Extended Bose–Hubbard model on the body-centred cubic lattice at fixed chemical potential: moment bootstrap

Each site of the infinite body-centred cubic lattice holds any number of bosons, n = b†b. A site has 8 neighbours.
H = −Σ_⟨ij⟩ (b_i†b_j + h.c.) + 2 Σ_⟨ij⟩ n_i n_j + 8 Σ n_i(n_i − 1) − 12 Σ n_i.
Bound e, the lowest energy per site over all particle numbers.

Bounds and proved ranges are rounded outwards (lower ends down, upper ends up). Gaps come from the rounded bounds.

For a first lower bound, dropping (b_i − b_j)†(b_i − b_j) ≥ 0 and n_i n_j ≥ 0 from every bond leaves 8n(n − 1) − 20n on each site. For n = 0, 1, 2, … this convex function starts 0, −20, −24, −12, 16, so e ≥ −24.

Trial states give the upper bounds −7.87 from a mean-field product with ⟨n⟩ = 0.76 and |⟨b⟩| = 0.79; −7.95 from a product of clusters of 4 sites.

The bootstrap works with the moments of a large periodic lattice's ground state, which stays a ground state when averaged over the space group, complex conjugation and the global phase. Let 1 be a neighbour of site 0, and average over the choices. Then
e = −12⟨n⟩ + 8⟨b†²b²⟩ − 8⟨b₀†b₁⟩ + 8⟨n₀n₁⟩.
Minimizing this under constraints that the ground state obeys gives a lower bound. For any operators O, the matrix ⟨O†O′⟩ is positive (positivity), and ⟨[H, O]⟩ = 0 (stationarity). As no O can lower the energy, the matrix G(O, O′) = ½⟨O†[H, O′] + O′†[H, O]⟩ is positive too (stability). For example,
G(b, b) = 12⟨n⟩ − 16⟨b†²b²⟩ + 8⟨b₀†b₁⟩ − 16⟨n₀n₁⟩
G(b†, b†) = −12 + 36⟨n⟩ + 16⟨b†²b²⟩ − 8⟨b₀†b₁⟩ + 16⟨n₀n₁⟩
G(n, n) = 8⟨b₀†b₁⟩
G(b², b²) = 8⟨b†²b²⟩ − 32⟨b†³b³⟩ + 16⟨b₀†²b₀b₁⟩ − 32⟨b₀†²b₁†b₀²b₁⟩
G(b†b², b†b²) = −4⟨b†²b²⟩ − 36⟨b†³b³⟩ − 16⟨b†⁴b⁴⟩ + 16⟨b₀†²b₀b₁⟩ − 16⟨b₀†²b₁†b₀²b₁⟩ + 8⟨b₀†³b₀²b₁⟩ − 16⟨b₀†³b₁†b₀³b₁⟩
G(b†², b†²) = −16 + 224⟨n⟩ + 184⟨b†²b²⟩ + 32⟨b†³b³⟩ − 32⟨b₀†b₁⟩ + 128⟨n₀n₁⟩ − 16⟨b₀†²b₀b₁⟩ + 32⟨b₀†²b₁†b₀²b₁⟩
G(b, b†b²) = −4⟨b†²b²⟩ − 16⟨b†³b³⟩ + 8⟨b₀†²b₀b₁⟩ − 16⟨b₀†²b₁†b₀²b₁⟩

The first rung is positivity for the operators 1, b₀², b₀³, and b, b† and n on site 0 and its 8 neighbours. Later rungs add stationarity and stability, which grow with the moments in use, and these groups of operators with their adjoints (not counting any that the first rung has):
hops (16 operators): b_i†b_j, n_j on bonds at site 0
cubics (82 operators): b_i, n_i b_i, n_i b_j, b_i†b_j² on the hops' bonds
pairs (33 operators): b_i², b_i b_j there
quartics (49 operators): b_i†²b_i², b_i†²b_i b_j, n_i n_j there
integers: ⟨O†(n₀ − m)(n₀ − m − 1)O′⟩ is positive, for m = 0…3 and O of degree 2 or less
Each dual certificate is checked in interval arithmetic. Its residual is controlled by a priori bounds ⟨b†ᵏbᵏ⟩ ≤ 2.3, 2.9, 2.6, 2.4, … for k = 1, 2, …, which follow from G(bᵏ, bᵏ) ≥ 0.

Each row keeps the earlier constraints. Where there was a choice, the first column shows the gap that each candidate would leave, and the best was taken. Gaps to −7.95 are relative to the size of the best trial state's hopping energy, which is 5.02.
gap if added | added | moments | largest matrix | e ≥ | gap | seconds (other candidates excluded)
– | first rung | 11 | 10 | −12.26 | 86% | 0.03
– | stationarity and stability | 30 | 10 | −12.26 | 86% | 0.04
hops 25%, cubics 33%, pairs 86%, quartics 86%, integers 86% | hops | 124 | 26 | −9.18 | 25% | 0.2
cubics 18%, pairs 19%, quartics 19%, integers 24% | cubics | 157 | 50 | −8.83 | 18% | 0.3
pairs 16%, quartics 15%, integers 17% | quartics | 930 | 75 | −8.71 | 15% | 7
pairs 15%, integers 15% | pairs | 930 | 75 | −8.69 | 15% | 7
– | integers | 930 | 75 | −8.68 | 15% | 9
The last rung has 34 stationarity equations. Its gap is 22% without hops, 19% without stability, 16% without quartics and still 15% without any one of cubics, pairs, integers or stationarity.

Some optimal moments of the first and last rungs follow. They are uncertified, and quantities at an optimum use their unrounded values. Extremizing a moment on the last rung, with the energy held below the best trial state's, proves a range for it. A dash marks a first-rung moment that isn't in e, or a range that wasn't calculated.
moment | first rung | last rung | proved range
⟨n⟩ | 0.87 | 0.79 | 0.62 to 0.91
⟨b†²b²⟩ | 240.00 | 0.21 | 0.06 to 0.44
⟨b₀†b₁⟩ | 0.87 | 0.64 | 0.32 to 0.73
⟨n₀n₁⟩ | −239.340 | 0.530 | –
⟨b†³b³⟩ | – | 0.031 | –
At the last optimum, G(b, b†b²)² ≤ G(b, b) G(b†b², b†b²) reads 0.670² ≤ 2.79 × 1.27. The density is strictly between 0 and 1, which excludes a Mott insulator of integer filling. In all, −8.68 ≤ e ≤ −7.95. Fitted to the last rung's moments, the operator A ≈ b₀ − 2.86n₀b₀ + 0.62 Σ_j b_j + 0.1n₀ Σ_j b_j − 1.49 Σ_j n_j b_j has ⟨A†A⟩ = 0.0079 before rounding, against 0.79 for its first term alone, so its square is a nearly tight constraint.

With stationarity, stability, hops, cubics and quartics added, at other chemical potentials:
coefficient of Σ n | e ≥ | trial state's e | ⟨n⟩
−4 | −3.51 | −2.96 | 0.37 to 0.65
−8 | −5.85 | −5.17 | 0.50 to 0.78
−16 | −12.08 | −11.28 | 0.75 to 1.04
−20 | −15.98 | −15.12 | 0.88 to 1.16